A sum of squares for a Heisenberg magnet on a graph of six sites and eight bonds

Site i has spin sᵢ and spin vector Sᵢ (ħ = 1). Enclose the lowest eigenvalue E₀ of
  (a) H = S₁·S₂ + S₁·S₃ + S₂·S₃ + S₂·S₄ + S₃·S₅ + S₄·S₅ + S₄·S₆ + S₅·S₆, with all spins 1/2
  (b) H = S₁·S₂ + S₁·S₃ + 3S₂·S₃ + S₂·S₄ + S₃·S₅ + 2S₄·S₅ + 2S₄·S₆ + 2S₅·S₆, with all spins 1/2

Bounds are rounded outwards (lower ones down, upper ones up). Percentages come from the rounded numbers as printed.

(a) The aim is to write the energy as a constant plus squares A†A, whose means cannot be negative. Write [i j] for 4Sᵢ·Sⱼ. For spins ½, [i j]² = 3 − 2[i j] and [i j][j k] + [j k][i j] = 2[i k]. H is unchanged by the site permutations (2 3)(4 5) and (1 6)(2 4)(3 5). Average the ground state over the group that these generate, and write ≃ between operators that then have equal means. Let K = 4H ≃ 4[1 2] + 2[2 3] + 2[2 4], and take
  A₁ = 12 − [3 4] − 4[3 6] + 2[4 5] + 3[4 6] + 2[5 6]
    A₁² = 246 − 50[3 4] − 134[3 6] + 52[4 5] + 70[4 6] + 52[5 6] − 20[3 5] − 4[3 4][5 6] − 16[3 6][4 5] ≃ 246 − 50[2 5] − 134[1 4] + 52[2 3] + 122[1 2] − 20[2 4] − 4[1 2][3 4] − 16[1 4][2 3]
  A₂ = 10 + 3[3 5] + [3 6] + 2[4 5] + 3[5 6]
    A₂² = 169 + 48[3 5] + 36[3 6] + 32[4 5] + 48[5 6] + 12[3 4] + 4[3 6][4 5] + 12[4 6] ≃ 169 + 48[2 4] + 36[1 4] + 32[2 3] + 60[1 2] + 12[2 5] + 4[1 4][2 3]
Let W = A₁² + 4A₂², and compare it with the energy term by term:
operator | coefficient in W | in 90K
[1 2] | 122 + 4·60 = 362 | 360
[2 3] | 52 + 4·32 = 180 | 180
[2 4] | −20 + 4·48 = 172 | 180
[2 5] | −50 + 4·12 = −2 | 0
[1 4] | −134 + 4·36 = 10 | 0
[1 2][3 4] | −4 | 0
[1 4][2 3] | −16 + 4·4 = 0 | 0
1 | 246 + 4·169 = 922 | 0
So 90K ≃ W − 922 − 2[1 2] + 8[2 4] + 2[2 5] − 10[1 4] + 4[1 2][3 4]. As ⟨W⟩ ≥ 0 and each bracket is −3 or 1, 4E₀ ≥ (−922 − 2 − 24 − 6 − 10 − 12)/90 = −488/45 ≥ −10.8445.

For an upper bound, take 2a + 2b − c, where a = (1,2)(3,5)(4,6), b = (1,3)(2,4)(5,6), c = (1,6)(2,4)(3,5) are products of singlets (↑↓ − ↓↑)/√2. Between two of them, Sᵢ·Sⱼ is −3/4 or 3/4 times the overlap if their bonds link i to j in an odd or even number of steps, and otherwise 0. So
  ⟨a|H|a⟩ = (3/4)(−1 − 1 − 1) = −9/4
  ⟨a|b⟩ = 1/4, ⟨a|H|b⟩ = (3/16)(−1 − 1 + 1 − 1 − 1 + 1 − 1 − 1) = −3/4
  ⟨a|c⟩ = −1/2, ⟨a|H|c⟩ = (−3/8)(−1 − 1 − 1 − 1) = 3/2
  ⟨b|H|b⟩ = (3/4)(−1 − 1 − 1) = −9/4
  ⟨b|c⟩ = −1/2, ⟨b|H|c⟩ = (−3/8)(−1 − 1 − 1 − 1) = 3/2
  ⟨c|H|c⟩ = (3/4)(−1 − 1) = −3/2
and ⟨H⟩ = [4·(−9/4) + 8·(−3/4) − 4·(3/2) + 4·(−9/4) − 4·(3/2) − 3/2]/[4 + 8·(1/4) − 4·(−1/2) + 4 − 4·(−1/2) + 1] = −5/2 = −2.5.

Hence −2.7112 ≤ E₀ ≤ −2.5, a gap of 8.4% of the trial energy's depth below the spectrum's mean (at 0). Numerically (uncertified) E₀ ≈ −2.5321, so the lower bound has 85% of the slack.

(b) H is unchanged by the site permutation (2 3)(4 5). Average the ground state over the group that this generates, and write ≃ between operators that then have equal means. Let K = 4H ≃ 2[1 2] + 3[2 3] + 2[2 4] + 2[4 5] + 4[4 6], and take
  A₁ = 10 + [1 2] + 2[1 3] + 3[2 3] + 2[3 5]
    A₁² = 154 + 30[1 2] + 38[1 3] + 46[2 3] + 32[3 5] + 4[1 2][3 5] + 8[1 5] + 12[2 5] ≃ 154 + 68[1 2] + 46[2 3] + 32[2 4] + 4[1 3][2 4] + 8[1 4] + 12[2 5]
  A₂ = 5 − [1 3] + 3[2 3] + 4[2 4] + 8[3 4]
    A₂² = 295 − 12[1 3] + 76[2 3] + 56[2 4] − 24[3 4] − 6[1 2] − 8[1 3][2 4] − 16[1 4] ≃ 295 − 18[1 2] + 76[2 3] + 56[2 4] − 24[2 5] − 8[1 3][2 4] − 16[1 4]
  A₃ = 3 + [4 5] + [4 6] + [5 6]
    A₃² = 18 + 6[4 5] + 6[4 6] + 6[5 6] ≃ 18 + 6[4 5] + 12[4 6]
Let W = 2A₁² + A₂² + 20A₃²:
operator | in W | in 60K
[1 2] | 2·68 − 18 = 118 | 120
[2 3] | 2·46 + 76 = 168 | 180
[2 4] | 2·32 + 56 = 120 | 120
[4 5] | 20·6 = 120 | 120
[4 6] | 20·12 = 240 | 240
[1 3][2 4] | 2·4 − 8 = 0 | 0
[1 4] | 2·8 − 16 = 0 | 0
[2 5] | 2·12 − 24 = 0 | 0
1 | 2·154 + 295 + 20·18 = 963 | 0
So 60K ≃ W − 963 + 2[1 2] + 12[2 3]. Thus 4E₀ ≥ (−963 − 6 − 36)/60 = −67/4 = −16.75.

For an upper bound, take 4a + b − c, where a = (1,6)(2,3)(4,5), b = (1,6)(2,4)(3,5), c = (1,2)(3,5)(4,6). So
  ⟨a|H|a⟩ = (3/4)(−3 − 2) = −15/4
  ⟨a|b⟩ = 1/2, ⟨a|H|b⟩ = (3/8)(−3 − 1 − 1 − 2) = −21/8
  ⟨a|c⟩ = −1/4, ⟨a|H|c⟩ = (−3/16)(−1 + 1 − 3 − 1 − 1 − 2 − 2 + 2) = 21/16
  ⟨b|H|b⟩ = (3/4)(−1 − 1) = −3/2
  ⟨b|c⟩ = −1/2, ⟨b|H|c⟩ = (−3/8)(−1 − 1 − 1 − 2) = 15/8
  ⟨c|H|c⟩ = (3/4)(−1 − 1 − 2) = −3
and ⟨H⟩ = [16·(−15/4) + 8·(−21/8) − 8·(21/16) − 3/2 − 2·(15/8) − 3]/[16 + 8·(1/2) − 8·(−1/4) + 1 − 2·(−1/2) + 1] = −3.99.

Hence −4.1875 ≤ E₀ ≤ −3.99, a gap of 4.9% of the trial energy's depth below the spectrum's mean (at 0). Numerically E₀ ≈ −4.0104, so the lower bound has 90% of the slack.